Particular solutions in a notched quadrilateral

The vertices are A(0, 0), B(6, 5), C(1, 4) and D(0, 4), anticlockwise. Enclose the lowest eigenvalues of the continuum −∇² with hard walls.

Bounds are rounded outwards (lower ones down, upper ones up), and the relative error ε is rounded up.

In polar coordinates about a corner, with θ = 0 on the next side and continuous across the polygon, write [ν] = J_ν(1.56r) sin νθ. If ν is a multiple of 180°/angle, this vanishes on both adjacent sides. The sum u of the terms below solves −∇²u = 1.56²u exactly, and is fitted to be small on the walls. Every fit starts from an accurate finite-element estimate of the level.

corner | angle | terms | r, θ at (1.4, 2.8) | value there
A | 50.19° | 0.09[3.586] + 0.08[7.172] | 3.130, 23.6° | 0.0375
B | 28.50° | 0.01[6.317] | 5.099, 14.3° | 0.0035
C | 191.31° | 1.35[0.941] − 0.84[1.882] − 0.83[2.823] − 0.99[3.764] − 0.04[4.704] − 0.24[5.645] − 0.82[6.586] − 0.5[7.527] | 1.265, 108.4° | 0.9677
D | 90° | −0.02[2] − 0.02[4] + 0.03[6] | 1.844, 49.4° | −0.0091

side | u at its midpoint, corner by corner | proved bound on its size along the side
AB | −0.0155 + 0.0098 = −0.0057 | 0.0097
BC | 0.0093 − 0.0092 = 0.0001 | 0.0031
CD | −0.00018 − 0.00033 = −0.00051 | 0.00060
DA | −0.0004 − 0.0042 = −0.0046 | 0.0058

On the disc of radius 1.25 about (1.4, 2.8), the angular mean of u is 0.9996 J₀(1.56r), whose square integrates to 0.9996²π×1.25²(J₀² + J₁²), with J₀ = 0.2528 and J₁ = 0.5794 at the rim. So ‖u‖ ≥ 1.40. Then ε = (wall maximum)√area/‖u‖ ≤ 0.0097√11.5/1.40 ≤ 0.024, and Moler–Payne puts a level between 1.56²/(1 ± ε), in [2.37, 2.50]. It is λ₁, since finite elements prove λ₂ ≥ 4.38. Longer sums, with the wavenumber refitted, give:

terms | relative error ε | lower | upper | time
16 | 0.010 | 2.402 | 2.452 | 0.1 s
24 | 0.00066 | 2.4243 | 2.4276 | 0.2 s
32 | 0.00015 | 2.42553 | 2.42627 | 0.3 s
40 | 1.6×10⁻⁵ | 2.425855 | 2.425934 | 0.3 s
48 | 6.1×10⁻⁶ | 2.425879 | 2.425910 | 0.3 s

With one corner left out and all 32 terms placed at the others, ε is 0.044 without C (ν = 0.941), 0.00020 without B (ν = 6.317), 7.8×10⁻⁵ without A (ν = 3.586) and 4.4×10⁻⁵ without D (ν = 2).

Higher levels are enclosed in the same way, and numbered by finite-element bounds on their neighbours.

level | the one before ≤ | the next ≥ | ε, 48 terms | enclosure
2 | 2.43 | 6.26 | 4.7×10⁻⁶ | 4.405954 to 4.405997
3 | 4.41 | 7.27 | 3.2×10⁻⁵ | 6.31609 to 6.31650
4 | 6.32 | 9.02 | 1.5×10⁻⁵ | 7.34464 to 7.34487